Effective mass along ∇z from the ground state's density, in a base-centred orthorhombic lattice with space group Cmcm

In the infinite continuum, H = −∇² + (∇²√ρ)/√ρ has ground state √ρ, where

ρ = 1 + 0.7 C₁ − 0.3 C₂
C₁ = cos x cos y
C₂ = cos x sin y sin z

The coordinates are the phases of the reciprocal basis vectors, in which ∇² = ∂x² + 1.5∂y² + 2∂z². For small k along ∇z the lowest band is φ|k|². Bound φ = m/m*, which is also a mean-field condensate's superfluid fraction at this density.

Bounds are rounded outwards (lower ones down, upper ones up). Percentages come from the printed numbers.

For periodic u, the state √ρ exp(iκ(z + u)) has energy κ²J, where J = ⟨ρ|∇(z + u)|²⟩ is a mean over the cell. The best u is exact to order κ², so φ = min J/2. Subdividing the cell proves 0.23 ≤ ρ ≤ 1.77, so φ ≥ 0.23. By Cauchy–Schwarz, any conserved current also gives a lower bound. A uniform one gives φ ≥ 1/⟨1/ρ⟩ ≥ 0.83, and straight streamlines (Leggett) the mean of each line's harmonic mean, φ ≥ 0.98. At fixed z, ρ averages to 1, so no u(z) improves on φ ≤ 1.

Any u has a residual r = ∇·ρ∇(z + u), and correcting it would lower J by exactly ⟨r (−∇·ρ∇)⁻¹ r⟩. Replacing ρ there by its extremes puts the minimum between J − R/0.23 and J − R/1.77, where R = ⟨r (−∇²)⁻¹ r⟩. These seven waves are needed, with −∇²f = tf:

wave | t | mean square
f₁ = cos x sin y cos z | 4.5 | 1/8
f₂ = sin 2y cos z | 8 | 1/4
f₃ = sin 2z | 8 | 1/2
f₄ = cos 2x sin 2y cos z | 12 | 1/8
f₅ = cos 2x sin 2z | 12 | 1/4
f₆ = cos 2y sin 2z | 14 | 1/4
f₇ = cos 2x cos 2y sin 2z | 18 | 1/8

∇z·∇C₁ = 0 and ∇z·∇C₂ = 2 f₁. So u = 0 has r = −0.6 f₁ and R = 0.6²×(1/8)/4.5 ≈ 0.01000, giving 0.9782 ≤ φ ≤ 0.9972, which gains nothing from below. Next vary u in f₁.

−∇·(C₁∇f₁) = (5/4) f₂ + (7/4) f₄
−∇·(C₂∇f₁) = (1/2) f₃ + (3/4) f₅ − (7/8) f₆ − (9/8) f₇

With coefficient c₁, J = 2 + 0.15 c₁ + 0.5625 c₁². Near its minimum, u = −0.13 f₁ has J ≈ 1.99001 and
r = −0.015 f₁ + 0.11375 f₂ − 0.0195 f₃ + 0.15925 f₄ − 0.02925 f₅ + 0.034125 f₆ + 0.043875 f₇.
Then R ≈ 0.000751 (its largest parts being 54% from f₂, 35% from f₄ and 3.2% from f₃), so 0.9933 ≤ φ ≤ 0.9948. The best u has the symmetry of ∇z·∇ρ, and all such waves up to a cutoff give:

symmetrized waves in u | J/2 ≤ | φ ≥ | φ ≤ | width/(1 − φ) | time
1 with t ≤ 4.5 | 0.9951 | 0.9932 | 0.9948 | 29% | 0.8 ms
3 with t ≤ 8 | 0.99477 | 0.99389 | 0.99466 | 14% | 0.6 ms
7 with t ≤ 12.5 | 0.99459 | 0.99432 | 0.99455 | 4.2% | 0.6 ms
16 with t ≤ 24 | 0.994523 | 0.994469 | 0.994516 | 0.86% | 0.7 ms
36 with t ≤ 40.5 | 0.9945066 | 0.9945020 | 0.9945060 | 0.073% | 1 ms
83 with t ≤ 70.5 | 0.99450512 | 0.99450486 | 0.99450509 | 0.0042% | 2 ms
183 with t ≤ 118 | 0.99450504 | 0.99450503 | 0.99450504 | 0.00018% | 4 ms

So 1.00552532 ≤ m*/m ≤ 1.00552534. Second order in ρ − 1 gives 1 − 0.01000/2, which is provably too high, by about 9.0% of 1 − φ. Along ∇x, φ lies in [0.94474, 0.94475], so that direction is heavier. Along ∇y, φ lies in [0.91526, 0.91527], so that direction is heavier.

Changing the modulation gives:

ρ | second order | certified φ
1 + 0.35 C₁ − 0.15 C₂ | 0.99875 | [0.99872, 0.99873]
1 − 0.3 C₂ | 0.99500 | [0.99495, 0.99496]
1 + 0.7 C₁ | 1 | 1